A particle in a polyiamond of 17 triangles

·· ▼A ▲B ▼C ▲D ·· ·· ··
▼E ▲F ▼G ▲H ▼I ▲J ▼K ▲L
·· ▼M ▲N ▼O ▲P ▼Q ·· ··

These equilateral triangles of side 1 are joined along their common edges. Bound the lowest eigenvalue λ₁ of the continuum −∇² with hard walls. Where is the particle?

Bounds are rounded outwards (lower ones down, upper ones up), and the tabulated levels μ are rounded down. Gaps come from the printed bounds.

The area is 17√3/4, so Faber–Krahn gives λ₁ ≥ 2.468. Along the three lattice directions, chord lengths ℓ are at most (4, 3, 3) in G, H and I; (3, 3, 3) in O; (4, 3, 2) in F and J. Each chord costs at least π²/ℓ², |∇ψ|² is 2/3 of the three squared derivatives' sum, and no triangle, listed or not, has a smaller Σ1/ℓ² than the first, so λ₁ ≥ (2π²/3)(1/16 + 1/9 + 1/9) ≥ 1.873.

Crouzeix–Raviart functions are linear on each triangle and match only at edge midpoints. Their lowest level μ obeys μu = 16u − 4s, where s sums u over the other edges of an edge's two triangles. By Collatz–Wielandt, the largest s/u for any positive u on the 19 inner edges bounds μ from below:

edge | u | s | s/u ≤
AB | 30 | 36 + 64 = 100 | 3.334
BC | 36 | 30 + 64 + 26 = 120 | 3.334
BG | 64 | 30 + 36 + 64 + 84 = 214 | 3.344
CD | 26 | 36 + 48 = 84 | 3.231
DI | 48 | 26 + 78 + 56 = 160 | 3.334
EF | 30 | 64 + 35 = 99 | 3.300
FG | 64 | 64 + 30 + 35 + 84 = 213 | 3.329
FM | 35 | 30 + 64 + 23 = 117 | 3.343
GH | 84 | 64 + 64 + 78 + 73 = 279 | 3.322
HI | 78 | 48 + 84 + 73 + 56 = 261 | 3.347
HO | 73 | 84 + 78 + 41 + 41 = 244 | 3.343
IJ | 56 | 48 + 78 + 29 + 32 = 187 | 3.340
JK | 29 | 56 + 32 + 9 = 97 | 3.345
JQ | 32 | 56 + 29 + 22 = 107 | 3.344
KL | 9 | 29 | 3.223
MN | 23 | 35 + 41 = 76 | 3.305
NO | 41 | 73 + 23 + 41 = 137 | 3.342
OP | 41 | 73 + 41 + 22 = 136 | 3.318
PQ | 22 | 32 + 41 = 73 | 3.319

So μ ≥ 16 − 4×87/26 = 34/13, from HI. Liu's bound 1/λ₁ ≤ 1/μ + (0.1893h)² allows for what such functions miss on triangles of side h. With h = 1 it gives λ₁ ≥ 2.391. From above, take a continuous piecewise linear ψ with these values on the lattice with h = 1/2, where dots lie on the wall:

     ·   ·   ·   ·   ·
       ·   4   8   7   ·
 ·   ·   ·  12  16  11   ·   ·   ·
   ·   4  12  19  19  12   4   1   ·
     ·   8  15  18  15   8   ·   ·   ·
       ·   7  11  11   7   ·
         ·   ·   ·   ·   ·

With Σψ² = 2935 and Σψψ′ = 7128 over neighbouring pairs, λ₁ ≤ 32(8805 − 7128)/(8805 + 7128) ≤ 3.369. On finer meshes, the same two methods give:

h | edges | μ | lower | upper | gap/upper | time
1/2 | 89 | 2.924 | 2.849 | 3.361 | 15% | 10 ms
1/4 | 382 | 3.024 | 3.003 | 3.173 | 5.4% | 20 ms
1/8 | 1580 | 3.0615 | 3.056 | 3.115 | 1.9% | 40 ms
1/16 | 6424 | 3.0757 | 3.074 | 3.096 | 0.71% | 0.3 s (also bounding λ₂ to λ₅)

Given λ₂ ≥ 7.04 from the last mesh, Lehmann–Goerisch with 1501 quartic functions narrows this to 3.084966 ≤ λ₁ ≤ 3.085041.

From the largest down, the probabilities in the best trial state, and in brackets those of the Crouzeix–Raviart eigenvector at h = 1 (both uncertified), are H 23.5% (21.4%), G 15.4% (17.5%), I 13.5% (13.4%), O 12.0% (10.1%), B 5.6% (7.2%), F 5.5% (7.1%), J 5.0% (5.8%), D 3.7% (3.4%), N 3.4% (2.5%), P 3.3% (2.5%), C 2.9% (2.2%), M 2.8% (2.0%) and the other five together 3.4% (4.9%).